Weighted clusters for the SU(3) Heisenberg model on the J₁–J₂ honeycomb lattice, J = (1, 0.6)

SU(3) spins, each with three colours, sit on the infinite J₁–J₂ honeycomb lattice. Its 2D cell has two sites (A1, A2), and A2(−1,0) is A2 shifted by (−1,0) cells. Each cell's nine bonds form two symmetry classes:
class 1, J₁ = 1: A1–A2, A1–A2(−1,0), A1–A2(0,−1) (first neighbours, making a connected net)
class 2, J₂ = 0.6: A1–A1(1,0), A1–A1(0,1), A1–A1(1,−1), A2–A2(1,0), A2–A2(0,1), A2–A2(1,−1) (second neighbours, making separate nets)
H = Σ J Pᵢⱼ counts each bond once. Pᵢⱼ swaps two sites' colours. Bound the ground-state energy per site, e.

Bounds are rounded outwards (lower ones down, upper ones up), and a tiny safety margin can shift even round values. Unless stated otherwise, gaps and percentages come from the printed numbers.

Let p₁, p₂ be the means of ⟨P⟩ over each class. Then e = 1.5 p₁ + 1.8 p₂. The contents of Young diagrams with at most three rows show 3p₁ + 6p₂ ≥ −2 on a nine-arm star and 5p₁ + 4p₂ ≥ −3 on a complete multipartite graph of 1 + 1 + 4 sites (A1, A2, A1(1,0), A1(0,1), A2(−1,0), A2(0,−1)). Multiplying by 1/6 and 0.2 and summing gives e ≥ −0.9334.

Any state bounds e from above. These repeat a unit along the given cell vectors, perhaps with commuting or disjoint gates on top, so that interval arithmetic can evaluate them on the infinite lattice.
optimized unit | repeated by | e ≤
22 unentangled spins | (5,−6) (1,1) | 0.3635
one 10-site cluster | (2,−3) (1,1) | −0.2003
one 10-site cluster joined by two 3-site and two 2-site gates | (2,−3) (1,1) | −0.2019

For Anderson's cluster bound, spread one cell's total couplings, 3 for p₁ and 3.6 for p₂, over the matching terms in a cluster, to make an operator W. Averaged over its symmetry copies, ⟨W⟩ = 2e in the ground state, so e ≥ λ/2 for its lowest eigenvalue λ. The weights can be tuned, and other terms added with weights that cancel over equivalent places, since neither changes that average. These are five of 38 clusters tried with tuned weights, each the best trade-off of bound and simplicity in its size range, except II, picked as a weaker contrast:
I, a triangle with two of its 14 neighbours: A1, A2, A1(1,0), A1(0,1), A1(1,−1)
II, a class-2 triangle with three of its 15 neighbours: A1, A1(1,0), A1(1,−1), A2, A2(0,−1), A2(1,−1)
III, a triangle with four of its 14 neighbours: A1, A2, A1(1,0), A1(0,1), A1(1,−1), A2(0,1), A2(−1,1)
IV, A1 with seven of its nine neighbours and one further site: A1, A2, A2(−1,0), A2(0,−1), A1(−1,0), A1(0,−1), A2(−1,−1), A1(1,−1), A1(−1,1)
V, A1 with its nine neighbours and one further site: A1, A2, A2(−1,0), A2(0,−1), A1(−1,0), A1(0,−1), A2(−1,−1), A1(1,−1), A1(−1,1), A1(1,0), A1(0,1)

The table has certified lower bounds on e, with the number of free weights in brackets. The gap is from a row's best bound to the best trial state's energy, relative to 1.3019, that state's depth below the infinite-temperature energy 1.1.
cluster | sites | bonds by class | equal weights | tuned weights | added pair terms | added three-site terms | gap | seconds
I | 5 | 3+5 | −1.3601 | −1.0554 (3) | none free | −1.0543 (4) | 65% | <0.1
II | 6 | 6+6 | −1.6721 | none free | none free | none free | 113% | <0.1
III | 7 | 5+8 | −1.2255 | −0.9268 (6) | −0.9268 (7) | −0.9104 (16) | 54% | 0.3
IV | 9 | 9+12 | −0.8884 | −0.6704 (10) | −0.6520 (15) | −0.5971 (46) | 30% | 2
V | 11 | 11+17 | −0.8513 | −0.5270 (14) | −0.5176 (24) | not run | 24% | 11
On V, tuned weights close 50% of the gap from −0.8513 and added pair terms 1.4%. The 5 sites of I beat the 6 of II by 0.6178.

Number the sites of V from 1 to 11. Each row's terms share its weight evenly.
for | terms | equal weight | mean in a ground state of that W | tuned weight
p₁ | 1–2 | 3/11 | 0.317 | 0.637
p₁ | 1–3, 1–4 | 6/11 | −0.496 | 1.281
p₁ | 2–10, 2–11 | 6/11 | −0.847 | 0.356
p₁ | 3–5, 4–6 | 6/11 | −0.102 | 0.361
p₁ | 3–9, 4–8 | 6/11 | −0.645 | 0.358
p₁ | 5–7, 6–7 | 6/11 | −0.814 | 0.007
p₂ | 1–5, 1–6 | 36/85 | 0.014 | 0.854
p₂ | 1–8, 1–9 | 36/85 | −0.172 | 0.856
p₂ | 1–10, 1–11 | 36/85 | 0.275 | 0.854
p₂ | 2–3, 2–4 | 36/85 | 0.058 | 0.363
p₂ | 3–4 | 18/85 | 0.017 | 0.18
p₂ | 3–7, 4–7 | 36/85 | 0.025 | 0.006
p₂ | 5–6 | 18/85 | −0.668 | 0.044
p₂ | 5–9, 6–8 | 36/85 | 0.263 | 0.241
p₂ | 8–10, 9–11 | 36/85 | −0.239 | 0.085
p₂ | 10–11 | 18/85 | −0.764 | 0.117
Equal weights let p₂ be −0.764 on 10–11 but 0.275 on the equivalent 1–10. Tuning gives these two terms the weights 0.12 and 0.43, and both means become −0.068 in a mixture of the tuned W's lowest states. For the Young diagrams [5,4,2], [4,4,3], [5,5,1], [6,4,1], [5,3,3], W's lowest levels are −1.0543, −1.0543, −1.0465, −1.0440, −1.0433, and no other sector goes below the least of them. With these rounded weights, interval Cholesky factorization proves W ≥ −1.0544, so e ≥ −0.5272. The table's −0.5270 comes from a separate certificate, with the weights tuned to seven decimals.

That optimum still tells apart operators that the lattice makes equivalent. Added terms equalize the sets (a), (b) and (c) in turn, each the best of up to four tried, using nine of the ten further free weights.
set | added terms | mean just before its turn | weight
(a) | P on 2–5, 2–6 | 0.548 | 0.021
(a) | P on 3–8, 4–9 | 0.552 | 0.015
(a) | P on 3–10, 4–11 | 0.555 | 0.037
(a) | P on 7–8, 7–9 | −0.055 | −0.073
(b) | P on 1–7 | 0.615 | −0.048
(b) | P on 2–8, 2–9 | 0.622 | 0.001
(b) | P on 3–6, 4–5 | 0.659 | 0.042
(b) | P on 3–11, 4–10 | 0.622 | 0.005
(c) | P on 2–7 | 0.306 | −0.024
(c) | P on 5–8, 6–9 | 0.379 | 0.015
(c) | P on 5–11, 6–10 | 0.381 | 0.005
(c) | P on 8–11, 9–10 | 0.370 | 0.004
The 16 earlier weights are now 0.651, 1.303, 0.333, 0.34, 0.351, 0.022, 0.831, 0.854, 0.828, 0.402, 0.206, 0.049, 0.043, 0.224, 0.054, 0.109. With this rounding, W ≥ −1.0356, so e ≥ −0.5178, a gain of 0.0094. With unrounded weights, the three steps bring 91%, 4% and 5% of the gain. The table's −0.5176 comes from a separate certificate, with all 24 free weights tuned to seven decimals.

The best lower bound is the table's entry for V with added pair terms, whose certificate isn't printed. So −0.5176 ≤ e ≤ −0.2019, which is 0.5654 to 0.8811 below the unentangled state's 0.3635.
uncertified mean | optimum of cluster V | best trial state | difference × coefficient in e
p₁ | −0.3018 | −0.3178 | −0.0240
p₂ | −0.0360 | 0.1527 | 0.3397
The last column adds up to 0.3157, which is cluster V's gap.

Retuning cluster IV, without added terms, at other values of J₂ gives these bounds, beside its uncertified means:
J₂ | e ≥ | p₁ | p₂
0 | −0.8446 | −0.56 | 0.23
0.2 | −0.7214 | −0.55 | 0.18
0.4 | −0.6350 | −0.51 | 0.10
0.8 | −0.8707 | 0.04 | −0.39
1 | −1.1187 | 0.14 | −0.44
1.4 | −1.6777 | 0.22 | −0.48
Used as a trial state at another J₂, the original ground state has energy e + (3p₂)(J₂ − 0.6), which can't be below that row's bound. Since e ≤ −0.2019, J₂ = 1.4 gives p₂ ≥ (−1.6777 + 0.2019)/2.4 ≥ −0.615 and J₂ = 0 gives p₂ ≤ (−0.8446 + 0.2019)/(−1.8) ≤ 0.358.